A two-dimensional donor in a lens-shaped cavity and an electric field

Hard parabolas keep an electron to r + z < 4 and r − z < 6, with H = −½∇² − 1/r − 0.2z, in effective atomic units. Enclose E, the lowest level that is odd in y, in the continuum (y, z) plane.

Bounds are rounded outwards (lower ones down, upper ones up), as are the least and greatest ratios before they are added. Gaps come from the printed numbers.

The cavity runs from z = −3 to 2, so the free atom gives E ≥ −2/9 − 0.4.

With ξ = r + z, η = r − z and ψ = y f(ξ)g(η), r(H − ε)ψ/ψ = α(ξ) + β(η) − 1, where
  αf = −ξf″ − 1.5f′ + (−0.05ξ² − ½εξ)f,
  βg = −ηg″ − 1.5g′ + (0.05η² − ½εη)g.
For positive f and g that vanish at the wall, min α + min β ≥ 1 proves E ≥ ε, and max α + max β ≤ 1 proves E ≤ ε, since (H − ε)ψ/ψ then has one sign (Barta). Put ξ = 4t in f and η = 6t in g, with derivatives in t from now on. When a quotient's numerator and denominator are expanded in t^j(1 − t)^(n − j), it is a weighted mean of the ratios of their coefficients.

At ε = 0.03:
  αf = −0.25t f″ − 0.375f′ − (0.06t + 0.8t²)f, and a finite α needs f″(1) = −(3/2)f′(1),
  f = (1 − t)(6 − 2t + t² − t³) = 6 − 8t + 3t² − 2t³ + t⁴,
  α = (3 − 1.11t − 0.18t² + 1.54t³ − 0.74t⁴ + 0.8t⁵)/(6 − 2t + t² − t³),
  with ratios 3/6 ≈ 0.5000, 13.89/28 ≈ 0.4961, 25.38/53 ≈ 0.4789, 24.34/50 ≈ 0.4868, 12.36/23 ≈ 0.5374, 3.31/4 ≈ 0.8275.
  3βg = −0.5t g″ − 0.75g′ − (0.27t − 5.4t²)g, and a finite β needs g″(1) = −(3/2)g′(1),
  g = (1 − t)(15 − 19t + 6t² + 5t³ − 4t⁴ + t⁵) = 15 − 34t + 25t² − t³ − 9t⁴ + 5t⁵ − t⁶,
  β = (25.5 − 41.05t + 54.38t² − 54.97t³ + 11.55t⁴ + 28.08t⁵ − 21.87t⁶ + 5.4t⁷)/[3(15 − 19t + 6t² + 5t³ − 4t⁴ + t⁵)],
  with ratios 25.5/45 ≈ 0.5667, 137.45/258 ≈ 0.5328, 343.58/621 ≈ 0.5533, 493.68/825 ≈ 0.5984, 406.97/663 ≈ 0.6138, 196.46/327 ≈ 0.6008, 53.16/93 ≈ 0.5716, 7.02/12 ≈ 0.5850.
Since 0.478 + 0.532 > 1, E ≥ 0.03.

At ε = 0.12:
  αf = −0.25t f″ − 0.375f′ − (0.24t + 0.8t²)f,
  f = (1 − t)(12 − 3t − t³) = 12 − 15t + 3t² − t³ + t⁴,
  α = (5.625 − 1.005t − 4.38t² + 2.4t³ + 0.24t⁴ + 0.8t⁵)/(12 − 3t − t³),
  with ratios 5.625/12 ≈ 0.469, 27.12/57 ≈ 0.476, 47.85/108 ≈ 0.443, 39.48/101 ≈ 0.391, 16.005/46 ≈ 0.348, 3.68/8 ≈ 0.460.
  3βg = −0.5t g″ − 0.75g′ − (1.08t − 5.4t²)g,
  g = (1 − t)(27 − 28t − 3t² + 24t³ − 16t⁴ + 4t⁵) = 27 − 55t + 25t² + 27t³ − 40t⁴ + 20t⁵ − 4t⁶,
  β = (41.25 − 50.41t + 13.04t² + 49.04t³ − 120.12t⁴ + 146.88t⁵ − 90.72t⁶ + 21.6t⁷)/[3(27 − 28t − 3t² + 24t³ − 16t⁴ + 4t⁵)],
  with ratios 41.25/81 ≈ 0.509, 238.34/483 ≈ 0.493, 576.83/1188 ≈ 0.486, 801.84/1602 ≈ 0.501, 641.99/1305 ≈ 0.492, 321.26/651 ≈ 0.493, 90.33/186 ≈ 0.486, 10.56/24 ≈ 0.440.
Since 0.48 + 0.51 < 1, E ≤ 0.12.

Polynomials fitted to flatten α and β do better, and are checked exactly. Numerical solutions guide the fits and each ε. The ranges are taken at ε ≈ E, and gaps are relative to the rise 0.300 above the free level. Degree 2 gave no enclosure.
degree | range of α | range of β | lower | upper | relative gap | seconds
3 | 0.090 | 0.096 | −0.13 | 0.14 | 0.90 | 0.2
4 | 0.043 | 0.063 | 0.049 | 0.139 | 0.30 | 0.2
6 | 1.5e-4 | 0.0020 | 0.0772 | 0.0790 | 0.0060 | 0.1
8 | 3.9e-6 | 1.4e-4 | 0.07801 | 0.07813 | 4.0e-4 | 0.2
11 | 2.2e-9 | 2.8e-7 | 0.07807181 | 0.07807203 | 7.3e-7 | 0.2
α and β approach the separation constants 0.4723 and 0.5277 (uncertified).

Varying the limit on r + z:
limit on r + z | lower | upper
2.8 | 0.35678 | 0.35679
3.6 | 0.15134 | 0.15135
4 | 0.07807 | 0.07808
5.6 | −0.11689 | −0.11688